Closed walks for free fermions on an octahedron

Each site has one fermion mode, and the number of particles is free. Enclose the lowest eigenvalue E₀ of
  (a) H = (−c₁†c₂ − c₁†c₃ − c₁†c₄ − c₁†c₅ − c₂†c₃ − c₂†c₄ − c₂†c₆ − c₃†c₅ − c₃†c₆ − c₄†c₅ − c₄†c₆ − c₅†c₆ + h.c.)
  (b) H = (−c₁†c₂ − c₁†c₃ − c₁†c₄ − c₁†c₅ − c₂†c₃ − c₂†c₄ − c₂†c₆ − c₃†c₅ − c₃†c₆ − c₄†c₅ − c₄†c₆ − c₅†c₆ + h.c.) + c₁†c₁ + c₂†c₂ + c₃†c₃ + c₄†c₄ + c₅†c₅ + c₆†c₆

Bounds, including intermediate ones, are rounded outwards (lower ones down, upper ones up). Percentages come from the rounded numbers as printed.

(a) Let T be the one-particle matrix. Filling its negative levels gives E₀ = (tr T − S)/2, with S = tr |T|. S is bounded through the traces of powers of T, which are sums over closed walks. Here tr T = 0. Applied to each site's unit vector, T, T² and T³ give
  site 1 (and 2, 3, 4, 5, 6, in another order): (0, −1, −1, −1, −1, 0), (4, 2, 2, 2, 2, 4), (−8, −12, −12, −12, −12, −8)
Their squared norms add up to tr T² = 6·4 = 24, tr T⁴ = 6·48 = 288 and tr T⁶ = 6·704 = 4224. By Hölder's inequality, √((tr T²)³/tr T⁴) ≤ S ≤ √(n tr T²) for n sites. That is √(24³/288) ≤ S ≤ √(6·24), or 6.9282 ≤ S ≤ 12.

By the rows' sums of absolute values, every level has a size x between 0 and 4. Sum over the levels a polynomial that is nonnegative there, and whose only odd power is x:
  (x − 1)²(4 − x)(x + 6) = −x⁴ + 27x² − 50x + 24, so S ≤ (−288 + 27·24 + 24·6)/50 = 10.08
  (x² − 5x + 4)²(x² + 10x + 29) = x⁶ − 38x⁴ + 573x² − 1000x + 464, so S ≤ (4224 − 38·288 + 573·24 + 464·6)/1000 = 9.816
  x(x − 2)²(4 − x)(x² + 8x + 18) = −x⁶ + 26x⁴ − 232x² + 288x, so S ≥ (4224 − 26·288 + 232·24)/288 = 8
Finally, E₀ = −S/2.

Hence −4.908 ≤ E₀ ≤ −4, a gap of 23% of the upper bound's depth below the spectrum's mean (at 0). Numerically (uncertified) E₀ ≈ −4.0000, so the lower bound has all of the slack.

(b) Here tr T = 6. Applied to each site's unit vector, T, T² and T³ give
  site 1 (and 2, 3, 4, 5, 6): (1, −1, −1, −1, −1, 0), (5, 0, 0, 0, 0, 4), (5, −9, −9, −9, −9, 4)
So tr T² = 6·5 = 30, tr T⁴ = 6·41 = 246 and tr T⁶ = 6·365 = 2190. By Hölder's inequality, √(30³/246) ≤ S ≤ √(6·30), or 10.4764 ≤ S ≤ 13.4165.

Now x ≤ 5:
  (x − 2)²(5 − x)(x + 9) = −x⁴ + 57x² − 196x + 180, so S ≤ (−246 + 57·30 + 180·6)/196 = 636/49 ≤ 12.9796
  (x² − 4x + 3)²(x² + 8x + 19) = x⁶ − 23x⁴ + 235x² − 384x + 171, so S ≤ (2190 − 23·246 + 235·30 + 171·6)/384 = 12
  x(x − 3)²(5 − x)(11x² + 121x + 384) = −11x⁶ + 518x⁴ − 9531x² + 17280x, so S ≥ (11·2190 − 518·246 + 9531·30)/17280 = 317/30 ≥ 10.5666
Finally, E₀ = (6 − S)/2.

Hence −3 ≤ E₀ ≤ −2.2833, a gap of 14% of the upper bound's depth below the spectrum's mean (at 3). Numerically E₀ ≈ −3.0000, so the upper bound has all of the slack.